Barta bounds for the 4dδ level of FH⁹⁺ at R = 0.8

An electron in ℝ³ has H = −½Δ − 9/r_A − 1/r_B in atomic units, with A and B fixed 0.8 apart. With ξ = (r_A+r_B)/0.8 and η = (r_B−r_A)/0.8, 4dδ is ρ²e^(2iφ)f(ξ)g(η), in cylindrical ρ and φ, where f has one node and g has no node. We enclose its energy E without any integral.

Bounds are rounded outwards (lower ones down, upper ones up). Gaps come from the printed bounds.

For E = −(25/8)p², 2r_Ar_B(H−E) acts on fg as the sum of
X = −(ξ²−1)∂² − 6ξ∂ + p²(ξ²−1) − 8ξ and Y = −(1−η²)∂² + 6η∂ + p²(1−η²) − 6.4η.
X's second eigenvalue α and Y's lowest β grow with p and cancel at 4dδ, so α + β ≥ 0 at some p proves E ≥ −(25/8)p². Barta's inequality, applied between the nodes, keeps them within the ranges of Xf/f and Yg/g for trial functions with the right numbers of nodes. These ratios have poles unless Xf and Yg vanish at the nodes.

From below, take p = 0.985, t = (ξ−1)/(ξ+1) in [0,1), and f = (ξ+1)^(1.061) e^(−0.985ξ)h(t). Then Xf/f has the term (1.97×4.061 − 8)ξ ≥ 0.00017, and the rest is −5.2732 − 3.2477t − [t(1−t)²h″ + (3 − 3.818t − 3.122t²)h′]/h. Put h = (t−0.5444)exp(∫v dt) with v ≈ 0.0168, which makes Xf vanish at 0.5444. That makes the rest
0.1872 − 0.0131t + 0.0194t² − 0.0003t³,
whose turning and end values are 0.1872 at t = 0, 0.1849 at 0.34 and 0.1931 at 1. Adding the ξ term's 0.00017, α ≥ 0.185.
Put g = exp(∫v dη) with v = 1.052. Then Yg/g = 0.9702 − 6.4η − 0.9702η² − (1−η²)(1.1067) + 6η(1.052)
= −0.1365 − 0.088η + 0.1365η²,
whose turning and end values are 0.0880 at η = −1, −0.1507 at 0.32 and −0.0880 at 1. So β ≥ −0.151, α + β ≥ 0.034, and E ≥ −(25/8)(0.985)² ≥ −3.032. Here and below, coefficients are shown rounded, but each step and value uses the exact ones.

From above, take p = 0.977, and f = (ξ+1)^(1.094) e^(−0.977ξ)h(t). Then Xf/f has the term (1.954×4.094 − 8)ξ ≤ −0.000324, and the rest is −5.4197 − 3.3848t − [t(1−t)²h″ + (3 − 3.72t − 3.188t²)h′]/h. Put h = (t−0.5494)exp(∫v dt) with v ≈ 0.0271, which makes Xf vanish at 0.5494. That makes the rest
−0.0403 − 0.0185t + 0.0336t² − 0.0007t³,
whose turning and end values are −0.0403 at t = 0, −0.0429 at 0.28 and −0.0259 at 1. Adding the ξ term's −0.000324, α ≤ −0.026.
Put g = exp(∫v dη) with v = 1.067. Then Yg/g = 0.9545 − 6.4η − 0.9545η² − (1−η²)(1.1385) + 6η(1.067)
= −0.1840 + 0.002η + 0.1840η²,
whose turning and end values are −0.0020 at η = −1, −0.1840 at −0.01 and 0.0020 at 1. So β ≤ 0.002, α + β ≤ −0.024, and E ≤ −(25/8)(0.977)² ≤ −2.982.

At p = 0.985, α's floor 0.185 becomes −1.22 with the node 0.5444 at 0.5344 and −0.91 with the node 0.5444 at 0.5544. At p = 0.985, β's floor −0.151 becomes −6.40 without the coefficient 1.052. Without (ξ+1)^(1.061), Xf/f would fall like −2.09ξ and give no bound.

Tuning p, the nodes and the polynomials in the two exponents, of the listed degrees in t and η, gives these bounds on E. It starts from a fit to the finite-difference results below. The slack is how far the floors lie under α and β at the true p.
degrees | lower | upper | gap/(−E) | slack under α, β | time
1, 0 | −4.87 | −1.95 | 97% | 0.0009, 6 | 80 ms
1, 1 | −3.025 | −2.990 | 1.2% | 0.0009, 0.02 | 60 ms
2, 2 | −3.0219 | −3.0199 | 0.066% | 1×10⁻⁵, 0.003 | 60 ms
2, 3 | −3.02130 | −3.02105 | 0.0083% | 1×10⁻⁵, 0.0002 | 50 ms
3, 4 | −3.021254 | −3.021235 | 0.00063% | <10⁻⁶, 3×10⁻⁵ | 60 ms
4, 6 | −3.02124674 | −3.02124655 | 6.3×10⁻⁶% | <10⁻⁶, <10⁻⁶ | 80 ms

Finite differences, uncertified, give E ≈ −3.02125 and α = −β ≈ 0.1372, with f vanishing at t ≈ 0.545. At degree 1, the best Yg/g touches its floor at 0.32 (weight 1.00), the weights being the Lagrange multipliers of the search for the highest floor. As a distribution these have ⟨η⟩ = 0.32 and ⟨η²⟩ = 0.10, against the true 0.28 and 0.20.